The order of the low levels of He₃⁴⁺ beside a charge −1 (60° rhombus, R = 1.25 bohr)

Two electrons move in the continuum around fixed point charges: He(1), He(2), X and He(3) go round a rhombus of side R, whose angle at He(1) is 60°, where R = 1.25. In atomic units Ĥ = h₁ + h₂ + 1/r₁₂, with h = −∇²/2 − 2/r_He(1) − 2/r_He(2) + 1/r_X − 2/r_He(3). Energies omit the Coulomb energy among the centres, −2·2/1.25 + 3·4/1.25 − 2/2.165 ≈ 5.476. The point group is C2v, with He(1) at (0, 0, 0.93), He(2) at (0, 0.63, −0.15), X at (0, 0, −1.24) and He(3) at (0, −0.63, −0.15). Levels are numbered 1¹A₁, 2¹A₁, … in each sector. How much of their order can be proved?

Bounds are rounded outwards (lower ones down, upper ones up). Gaps come from the printed numbers.

The states of h below −1.12 are counted by the eigenvalues above 1 of its Birman–Schwinger kernel. Expanding that in 1540 Sturmians, with a bound on the rest, shows that eigenvalue number 14 is at most 0.949, so there are only 13: 6×a₁ + 3×b₂ + 3×b₁ + a₂. Gaussian orbitals |i⟩ approximate those, and 4×a₁ + 2×b₂ + a₂ + 2×b₁ more allow for correlation. Bounds on their residuals prove h ≥ Σ eᵢ|i⟩⟨i| − 1.12(1 − P), where P projects on all 22. These are the main ones used below, with their radius about the centre of |charge|, their mean inverse distance from each kind of centre (which shows where they sit) and their e:

orbital | √⟨r²⟩ | ⟨1/r_He(1)⟩ | ⟨1/r_He(2)⟩ | ⟨1/r_X⟩ | e
1a₁ | 0.900 | 1.50 | 1.26 | 0.64 | −5.299
2a₁ | 1.15 | 1.66 | 1.10 | 0.64 | −3.635
1b₂ | 1.08 | 0.81 | 1.47 | 0.68 | −3.595
1b₁ | 1.48 | 0.81 | 0.75 | 0.53 | −2.458
3a₁ | 2.1 | 0.71 | 0.58 | 0.42 | −1.963
2b₂ | 2.1 | 0.70 | 0.67 | 0.43 | −1.718

Without repulsion a configuration has its bare energy, the sum of its e. A state with an electron outside P is only known to lie above −5.299 − 1.12 = −6.419, a ceiling on every bound from these orbitals. Bazley's projection restores part of the repulsion: by Cauchy–Schwarz, 1/r₁₂ is at least the operator that is (Q r₁₂ Q)⁻¹ on a set Q of configurations and 0 elsewhere, so that replacement lowers every level. Here Q holds all 484 products, and the true Ĥ in the same space gives upper bounds (12 s). Each gap is relative to the level's distance below the one-electron ion at −5.298.

level | leading configuration (uncertified) | its bare energy | lower | upper | gap
1¹A₁ | (1a₁)² 98% | −5.299 − 5.299 = −10.598 | −9.541 | −9.488 | 1.3%
1³A₁ | 1a₁ 2a₁ over 99% | −5.299 − 3.635 = −8.934 | −8.190 | −8.173 | 0.59%
1³B₂ | 1a₁ 1b₂ over 99% | −5.299 − 3.595 = −8.894 | −8.164 | −8.148 | 0.56%
1¹B₂ | 1a₁ 1b₂ 95% | −5.299 − 3.595 = −8.894 | −7.863 | −7.792 | 2.8%
2¹A₁ | 1a₁ 2a₁ 94% | −5.299 − 3.635 = −8.934 | −7.823 | −7.740 | 3.4%
1³B₁ | 1a₁ 1b₁ 98% | −5.299 − 2.458 = −7.757 | −7.091 | −7.076 | 0.84%
1¹B₁ | 1a₁ 1b₁ 95% | −5.299 − 2.458 = −7.757 | −6.982 | −6.945 | 2.2%
2³A₁ | 1a₁ 3a₁ 98% | −5.299 − 1.963 = −7.262 | −6.744 | −6.724 | 1.4%
3¹A₁ | 1a₁ 3a₁ 93% | −5.299 − 1.963 = −7.262 | −6.689 | −6.643 | 3.4%
2¹B₂ | 1a₁ 2b₂ 65% | −5.299 − 1.718 = −7.017 | −6.538 | −6.514 | 2.0%
2³B₂ | 2a₁ 1b₂ 99% | −3.635 − 3.595 = −7.230 | −6.530 | −6.512 | 1.5%

The same calculation puts every other level at −6.476 or above, so exactly 6·1 + 5·3 = 21 states lie lower, counting each level's spin and spatial degeneracy. The proved order is 1¹A₁ < 1³A₁ < 1³B₂ < {1¹B₂, 2¹A₁} < 1³B₁ < 1¹B₁ < 2³A₁ < 3¹A₁ < {2¹B₂, 2³B₂}, with overlapping enclosures in braces. Repulsion puts 1³B₂ below 2¹A₁, although 1a₁ 1b₂ starts 0.040 above 1a₁ 2a₁.

Separate Temple–Lehmann bounds with correlated Gaussians narrow 1¹A₁ to [−9.4931191, −9.4930810], 1³A₁ to [−8.175147, −8.175035], 1³B₂ to [−8.1497345, −8.1496737] and 2¹A₁ to [−7.75153, −7.75068]. That sharpens the order to 1¹A₁ < 1³A₁ < 1³B₂ < 1¹B₂ < 2¹A₁ < 1³B₁ < 1¹B₁ < 2³A₁ < 3¹A₁ < {2¹B₂, 2³B₂}.

Where one configuration makes up at least half of both a triplet and a singlet of the same symmetry, the best of these enclosures test Hund's rule. The means are those of the pure configuration in each spin:

configuration | levels | ⟨r₁₂⟩ | ⟨1/r₁₂⟩ | singlet − triplet | lower level
1a₁ 2a₁ | 1³A₁, 2¹A₁ | 1.46, 1.02 | 0.776, 1.32 | [0.423505, 0.424467] | triplet
1a₁ 1b₂ | 1³B₂, 1¹B₂ | 1.49, 1.10 | 0.761, 1.22 | [0.2866737, 0.3577345] | triplet
1a₁ 1b₁ | 1³B₁, 1¹B₁ | 1.64, 1.45 | 0.707, 0.890 | [0.094, 0.146] | triplet
1a₁ 3a₁ | 2³A₁, 3¹A₁ | 2.09, 2.04 | 0.557, 0.674 | [0.035, 0.101] | triplet